A spin-1 Coulomb problem with Rashba coupling, in a Zeeman field

In effective atomic units, H = ½p² + 3(S_xp_y − S_yp_x) − 0.1S_z − 1/r, with spin-1 matrices S. Enclose E, the lowest level with J_z = L_z + S_z = 1, in the 2D continuum.

Bounds, including intermediate ones, are rounded outwards (lower ones down, upper ones up), and each ε up to which W ≥ 0 is proved is rounded down. Gaps and percentages come from the printed numbers.

Without the attraction, H₀ has the lowest band ½p² − √((3p_y)² + (3p_x)² + 0.1²). At its minimum the spin makes an angle with the field whose cosine is 1/90, and the energy is E₀ = −3²/2 − 0.1²/18 ≈ −4.50056.

Absorbing the coupling into a matrix gauge field costs at most (9 + 9)/2, so the diamagnetic inequality gives E ≥ −2 − 9 − 0.1 = −11.1. Giving 0.195p² to the attraction puts its lowest level in this sector, n = 1/2, at −2/0.39. Then the band of H₀ − 0.195p² starts at −3²/1.22 − 0.61·0.1²/18 ≥ −7.378. Together, E ≥ −12.507. From above, the trial function e^(−λr) with n, m, spin = 1/2, 0, +1 has ⟨H⟩ = 0.5λ² − 2λ − 0.1, and λ = 2 gives E ≤ −2.1.

To prove E ≥ ε, show that H − ε has no negative eigenvalue. For a share t of the kinetic energy, write H − ε = [t(p² + λ²)/2 − 1/r] + W. The bracket is diagonal in the Sturmians, which are Coulomb functions with the common exponent λ and ⟨1/r⟩ = 1. Its entries are tλn − 1, with n = radial nodes + |m| + ½, so only the first few are negative. If W ≥ 0, then W ≥ WP(PWP)⁻¹PW for any projector P (Aronszajn), and with P on a few Sturmians that leaves a finite matrix. For one function φ, with w = ⟨s, Wφ⟩ on each Sturmian s, the determinant changes sign, so that one negative eigenvalue is lifted, if ⟨φ, Wφ⟩ + Σw²/(tλn − 1) < 0. Sturmians left out of a table have w = 0.

Take t = 0.28, λ = 4 and ε = −8.5. Then the band of H₀ − 0.14p² starts at −3²/1.44 − 0.72·0.1²/18 = −6.2504. That is at least ε + tλ²/2 = −6.26, so W ≥ 0. For the single Sturmian φ with n, m, spin = 1/2, 0, +1,
  Wφ = [1.44/r + 0.5 + 3(S_xp_y − S_yp_x) − 0.1S_z]φ.
The table has each operator's element between s and φ at λ = 1. By scaling, w is their sum with the weights 0.5/4 = 0.125, 3 and −0.1/4 = −0.025, plus 1.44 for s = φ.
s (n, m, spin) | overlap | S_xp_y − S_yp_x | S_z | w | tλn − 1 | w²/(tλn − 1)
1/2, 0, +1 | 1/2 | 0 | 1/2 | 1.490 | −0.44 | −5.046
3/2, 0, +1 | −1/2 | 0 | −1/2 | −0.05000 | 0.68 | 0.0037
3/2, 1, 0 | 0 | 1/2 | 0 | 1.500 | 0.68 | 3.309
The last column and ⟨φ, Wφ⟩ = 1.490 add up to −0.24 < 0. That lifts the bracket's only negative entry, so E ≥ −8.5.

A mixture φ = Σ c·s does better, at t = 0.2, λ = 4 and ε = −7.49. Then the band of H₀ − 0.1p² starts at −3²/1.6 − 0.8·0.1²/18 ≥ −5.62545. That covers ε + tλ²/2 = −5.89. With ⟨X⟩ for ⟨s, Xφ⟩ at λ = 4,
  w = ⟨s, Wφ⟩ = 3.2·n·c − 0.51⟨1⟩ + 3⟨S_xp_y − S_yp_x⟩ − 0.1⟨S_z⟩.
s (n, m, spin) | c | ⟨1⟩ | ⟨S_xp_y − S_yp_x⟩ | ⟨S_z⟩ | w | tλn − 1 | w²/(tλn − 1)
1/2, 0, +1 | 20 | 2.5000 | −4.5000 | 2.5000 | 16.975 | −0.6 | −480.25
3/2, 0, +1 | 0 | −2.2500 | 0 | −2.2500 | 1.3725 | 0.2 | 9.4188
3/2, 1, 0 | −9 | −3.37500 | 14.1742 | 0 | 1.0439 | 0.2 | 5.4486
5/2, 0, +1 | −1 | −0.62500 | 4.5000 | −0.62500 | 5.8813 | 1 | 34.590
5/2, 1, 0 | 0 | 1.94856 | 0 | 0 | −0.99377 | 1 | 0.988
5/2, 2, −1 | 3 | 1.87500 | −11.0227 | −1.87500 | −9.8369 | 1 | 96.765
7/2, 0, +1 | 0 | 0.37500 | 0 | 0.37500 | −0.22875 | 1.8 | 0.0291
7/2, 1, 0 | 0 | 0 | −2.72474 | 0 | −8.1742 | 1.8 | 37.121
7/2, 2, −1 | 0 | −0.83853 | 0 | 0.83853 | 0.34380 | 1.8 | 0.0657
Here Σ cw = 294.7 and the last column sums to −295.8. Their total is negative, so E ≥ −7.49.

Now P takes all Sturmians with n ≤ N. The upper bound is Rayleigh–Ritz's in the same shells, with its own λ, and both are checked in interval arithmetic.
N | functions | λ | t | lower | upper | gap/binding | seconds, given λ
1/2 | 1 | 4 | 0.28 | −8.5 | −2.1 | 2.4 | 0.009
3/2 | 3 | 4 | 0.222 | −7.59 | −5.1 | 0.94 | 0.01
5/2 | 6 | 4 | 0.203 | −7.28 | −6.87 | 0.16 | 0.01
9/2 | 12 | 4 | 0.195 | −7.156 | −7.123 | 0.012 | 0.01
13/2 | 18 | 4 | 0.194 | −7.14486 | −7.1423 | 9.7e-4 | 0.01
19/2 | 27 | 4 | 0.194 | −7.143962 | −7.143912 | 1.9e-5 | 0.01
27/2 | 39 | 4 | 0.19 | −7.14394468 | −7.14394442 | 9.8e-8 | 0.01
With E₀ = −8101/1800, the binding energy obeys 2.64338886 ≤ E₀ − E ≤ 2.64338913, and relative gaps use its lower end. The earlier lower bounds fall short of the best upper one by 150% (diamagnetic inequality), 203% (shared kinetic energy), 51% (one-function projection) and 13% (mixture).

Perturbation theory from −2 adds −0.1 at first order, and −4.5 (|m| = 1) at second order. Its total, −6.600, is above the best upper bound by 21% of the binding energy.

At N = 19/2 and λ = 4, a small t leaves more Sturmians with tλn < 1, and a large t makes W ≥ 0 fail sooner:
t | 1/(tλ) | W ≥ 0 is proved up to ε = | lower
0.02 | 12.5 | −4.753 | none found
0.05 | 5.00 | −5.138 | −7.14440
0.1 | 2.50 | −5.801 | −7.14407
0.194 | 1.29 | −7.136 | −7.143962
0.38 | 0.658 | −10.299 | −10.30

The best Ritz function's moments (uncertified), with the first trial's in brackets, are ⟨1/r⟩ ≈ 4.16 (4.00), ⟨r⟩ ≈ 0.448 (0.500), ⟨S_xp_y − S_yp_x⟩ ≈ −3.36 (0) and ⟨S_z⟩ ≈ 0.281 (1.00). The weights of abs(m) = 0, 1 and 2 are 0.42865, 0.42393 and 0.14742.

Other levels, bounded the same way:
sector | level | lower | upper | level − E ≥ | ≤
J_z = 0 | 1 | −8.1875 | −8.1874 | −1.0436 | −1.0434
J_z = 2 | 1 | −5.5402 | −5.5401 | 1.6037 | 1.6039
J_z = −1 | 1 | −7.0901 | −7.0899 | 0.0538 | 0.0541

Varying a factor on the coupling:
factor | E₀ | binding at least | at most
0.3 | −0.4112 | 2.1027 | 2.1028
0.7 | −2.206 | 2.3406 | 2.3407
1 | −8101/1800 | 2.6433 | 2.6434
1.4 | −8.820 | 3.0791 | 3.0792